Diamagnetism and the Landau bound combined

(a) A particle in the plane has H = Π² + V, where Π = p − A and ħ = 2m = 1. The field curl A is B = 3r/2 + 1, and V = 3r⁴ − 3r². Enclose its lowest energy E₀ over all angular momenta.
(b) As in (a), with B = 3r/2 + 2.
(c) As in (a), with B = 3r/2 + 4.

Bounds are rounded outwards (lower ones down, upper ones up). Gaps and percentages come from the rounded numbers as printed.

(a) As [Π₁, Π₂] = iB, Π² − B is a square. By the diamagnetic inequality also Π² ≥ div W − W² for any radial field W, with div W = W′ + W/r. Mixing them in shares θ and 1 − θ gives H ≥ U = V + θB + (1 − θ)(div W − W²).

θ = 1 has U = 3r⁴ − 3r² + 3r/2 + 1, and
  U − 1 = 3r⁴ − 3r² + 3r/2 = 3r²(r − 1/2)² + 3r(r − 5/8)² + 21r/64 ≥ 0
so E₀ ≥ 1.

θ = 0 with W = 3r²/2 + 1/4 has
  U = 3r⁴ − 3r² + (−9r⁴/4 − 3r²/4 + 9r/2 − 1/16 + 1/(4r)) = 3r⁴/4 − 15r²/4 + 9r/2 − 1/16 + 1/(4r)
  r(U − 13/8) = 3r⁵/4 − 15r³/4 + 9r²/2 − 27r/16 + 1/4 = (r − 9/8)²[(r − 1/3)²(3r/4 + 16/9) + 1643r²/4374 + 349r/2916] + 1193r⁴/34992 + 581r³/186624 ≥ 0
so E₀ ≥ 13/8 > 1.62.

θ = 1/3 with W = 9r²/5 + 1/4 has
  U = 3r⁴ − 3r² + (1/3)(3r/2 + 1) + (2/3)(−81r⁴/25 − 9r²/10 + 27r/5 − 1/16 + 1/(4r)) = 21r⁴/25 − 18r²/5 + 41r/10 + 7/24 + 1/(6r)
  r(U − 87/50) = 21r⁵/25 − 18r³/5 + 41r²/10 − 869r/600 + 1/6 = (r − 1)²[(21/25)r(r − 1/3)² + (841/384)(r − 8/29)² + 479r²/9600] + 7r³/200 + 7r²/300 ≥ 0
so E₀ ≥ 87/50 = 1.74.

Upper bound. Take A azimuthal, of size r²/2 + r/2. Radial states see the potential 13r⁴/4 + r³/2 − 11r²/4. The state ψ = e^(−a²r²/2) has ⟨rⁿ⁺²⟩/⟨rⁿ⟩ = (n + 2)/(2a²) and ⟨r⟩ = √π/(2a), and kinetic energy a². So ⟨H⟩ = a² + 13/(2a⁴) + 3√π/(8a³) − 11/(4a²), which has a minimum near a = 1.44, and a = 3/2 gives E₀ ≤ 9/4 + 104/81 + √π/9 − 11/9 = 749/324 + √π/9 < 2.51.

So 1.74 ≤ E₀ ≤ 2.51, a gap of 31% of ⟨Π²⟩ (2.50). Numerically (uncertified) E₀ ≈ 2.374. On the same scale the lower bounds 1.00, 1.62 and 1.74 miss it by 55%, 30% and 25%, and the upper by 5.4%.

(b) θ = 1 has U = 3r⁴ − 3r² + 3r/2 + 2, and
  U − 2 = 3r⁴ − 3r² + 3r/2 = 3r²(r − 1/2)² + 3r(r − 5/8)² + 21r/64 ≥ 0
so E₀ ≥ 2.

θ = 0 with W = 7r²/5 + 1/4 has
  U = 3r⁴ − 3r² + (−49r⁴/25 − 7r²/10 + 21r/5 − 1/16 + 1/(4r)) = 26r⁴/25 − 37r²/10 + 21r/5 − 1/16 + 1/(4r)
  r(U − 8/5) = 26r⁵/25 − 37r³/10 + 21r²/5 − 133r/80 + 1/4 = (r − 5/6)²[(529/324)(r − 54/115)² + 26r³/25 + 163r²/1620] + 109r²/1350 + r/432 ≥ 0
so E₀ ≥ 8/5 = 1.6.

θ = 3/4 with W = 12r²/5 + 2/5 has
  U = 3r⁴ − 3r² + (3/4)(3r/2 + 2) + (1/4)(−144r⁴/25 − 48r²/25 + 36r/5 − 4/25 + 2/(5r)) = 39r⁴/25 − 87r²/25 + 117r/40 + 73/50 + 1/(10r)
  r(U − 2897/1280) = 39r⁵/25 − 87r³/25 + 117r²/40 − 5141r/6400 + 1/10 = (r − 3/4)²[(r − 1/4)²(39r/25 + 128/45) + 62r²/225 + 1001r/2700] + 23r³/216 ≥ 0
so E₀ ≥ 2897/1280 > 2.26.

Upper bound. Take A azimuthal, of size r²/2 + r. Radial states see the potential 13r⁴/4 + r³ − 2r². The state ψ = e^(−a²r²/2) has ⟨rⁿ⁺²⟩/⟨rⁿ⟩ = (n + 2)/(2a²) and ⟨r⟩ = √π/(2a), and kinetic energy a². So ⟨H⟩ = a² + 13/(2a⁴) + 3√π/(4a³) − 2/a², which has a minimum near a = 1.50, and a = 3/2 gives E₀ ≤ 9/4 + 104/81 + 2√π/9 − 8/9 = 857/324 + 2√π/9 < 3.04.

So 2.26 ≤ E₀ ≤ 3.04, a gap of 25% of ⟨Π²⟩ (3.18). Numerically (uncertified) E₀ ≈ 2.959. On the same scale the lower bounds 2.00, 1.60 and 2.26 miss it by 30%, 43% and 22%, and the upper by 2.5%.

(c) θ = 1 has U = 3r⁴ − 3r² + 3r/2 + 4, and
  U − 4 = 3r⁴ − 3r² + 3r/2 = 3r²(r − 1/2)² + 3r(r − 5/8)² + 21r/64 ≥ 0
so E₀ ≥ 4.

θ = 0 with W = 4r²/3 + 1/3 has
  U = 3r⁴ − 3r² + (−16r⁴/9 − 8r²/9 + 4r − 1/9 + 1/(3r)) = 11r⁴/9 − 35r²/9 + 4r − 1/9 + 1/(3r)
  r(U − 35/27) = 11r⁵/9 − 35r³/9 + 4r² − 38r/27 + 1/3 = (r − 1)²[(r − 1/3)²(11r/9 + 3) + 91r/81] + 7r⁴/27 ≥ 0
so E₀ ≥ 35/27 > 1.296.

θ = 9/10 with W = 11r²/3 + 1/3 has
  U = 3r⁴ − 3r² + (9/10)(3r/2 + 4) + (1/10)(−121r⁴/9 − 22r²/9 + 11r − 1/9 + 1/(3r)) = 149r⁴/90 − 146r²/45 + 49r/20 + 323/90 + 1/(30r)
  r(U − 49/12) = 149r⁵/90 − 146r³/45 + 49r²/20 − 89r/180 + 1/30 = (r − 3/4)²[(5329/2430)(r − 12/73)² + 149r³/90 + 109r²/810] + 757r⁴/4860 + 95r³/2592 ≥ 0
so E₀ ≥ 49/12 > 4.083.

Upper bound. Take A azimuthal, of size r²/2 + 2r. Radial states see the potential 13r⁴/4 + 2r³ + r². The state ψ = e^(−a²r²/2) has ⟨rⁿ⁺²⟩/⟨rⁿ⟩ = (n + 2)/(2a²) and ⟨r⟩ = √π/(2a), and kinetic energy a². So ⟨H⟩ = a² + 13/(2a⁴) + 3√π/(2a³) + 1/a², which has a minimum near a = 1.68, and a = 5/3 gives E₀ ≤ 25/9 + 1053/1250 + 81√π/250 + 9/25 < 4.555.

So 4.083 ≤ E₀ ≤ 4.555, a gap of 9.7% of ⟨Π²⟩ (4.87). Numerically (uncertified) E₀ ≈ 4.5169. On the same scale the lower bounds 4.000, 1.296 and 4.083 miss it by 11%, 66% and 8.9%, and the upper by 0.78%.